The Neumann gap of an undecomino

· A B · · ·
· C D E · ·
F G · H I J
· · · K · ·

With ∂ψ/∂n = 0 on the boundary of these 11 unit squares, the continuum −∇² has λ₁ = 0. Bound λ₂. Where is its eigenfunction steepest?

Bounds are rounded outwards (lower ones down, upper ones up). Widths come from the printed bounds.

Let m be the mean of ψ on a square. Over adjacent pairs, Σ(m − m′)² ≤ ∫|∇ψ|², and the variance within the squares is at most ∫|∇ψ|²/π². Adding the variances between and within them gives 1/λ₂ ≤ 1/a + 1/π², where a is the gap of the squares' graph Laplacian.

Dropping AC leaves a tree. Join every pair of squares by its path. By Cauchy–Schwarz, 11/a is at most the largest total length of the paths through one link.

link | smaller side | sizes | each side's summed distances to it | total length
DE | EHIJK | 5, 6 | 8, 9 | 5×6 + 6×8 + 5×9 = 123
EH | HIJK | 4, 7 | 4, 15 | 4×7 + 7×4 + 4×15 = 116
CD | CFG | 3, 8 | 3, 16 | 3×8 + 8×3 + 3×16 = 96
CG | FG | 2, 9 | 1, 24 | 2×9 + 9×1 + 2×24 = 75
HI | IJ | 2, 9 | 1, 23 | 2×9 + 9×1 + 2×23 = 73
BD | AB | 2, 9 | 1, 19 | 2×9 + 9×1 + 2×19 = 65
FG | F | 1, 10 | 0, 33 | 10 + 33 = 43
IJ | J | 1, 10 | 0, 32 | 10 + 32 = 42
AB | A | 1, 10 | 0, 28 | 10 + 28 = 38
HK | K | 1, 10 | 0, 25 | 10 + 25 = 35

So a ≥ 11/123 and λ₂ ≥ 0.0886. The full Laplacian has the diagonal (2, 2, 3, 3, 2, 1, 2, 3, 2, 1, 1). With 0.134 taken off it, the pivots are 1.87, 1.33, 2.11, 1.18, 1.02, 0.866, −0.442, 2.57, 1.48, 0.189, 0.0064. Only G's is negative, so a > 0.134 and λ₂ ≥ 0.132. From above, try a bilinear ψ with these corner values:

  ·  −9  −8  −7   ·   ·   ·
  · −10  −8  −3   4   ·   ·
−16 −14 −10   3  10  17  19
−16 −15 −14  12  13  17  19
  ·   ·   ·  14  14   ·   ·

Summed from A to K, ∫|∇ψ|² = (16 + 94 + 112 + 574 + 510 + 16 + 84 + 348 + 204 + 24 + 16)/6 = 333, ∫ψ² = (2764 + 1564 + 4024 + 1000 + 696 + 8380 + 6360 + 3414 + 7410 + 11676 + 6328)/36 = 4468/3 and ∫ψ = −1/4. Without its mean, ψ gives λ₂ ≤ 0.224. On triangles of diameter h, Crouzeix–Raviart elements with Liu's correction, and conforming linear ones, give these lower and upper bounds:

h | edges | lower | upper | width/upper | time
1 | 77 | 0.160 | 0.229 | 30% | 10 ms
1/2 | 286 | 0.176 | 0.205 | 14% | 20 ms
1/4 | 1100 | 0.184 | 0.196 | 6.1% | 40 ms
1/8 | 4312 | 0.1873 | 0.1916 | 2.2% | 0.2 s (also bounding λ₃ to λ₆)

As the last mesh also gives λ₃ ≥ 0.631, the level is simple. An accurate trial state spends these percentages of its kinetic energy in each square, uncertified (rounding makes the sum 99%):

 ·  1  4  ·  ·  ·
 ·  7 27 24  ·  ·
 1  4  · 19 10  1
 ·  ·  ·  1  ·  ·

D, E and H take 70% of it, on 27% of the area.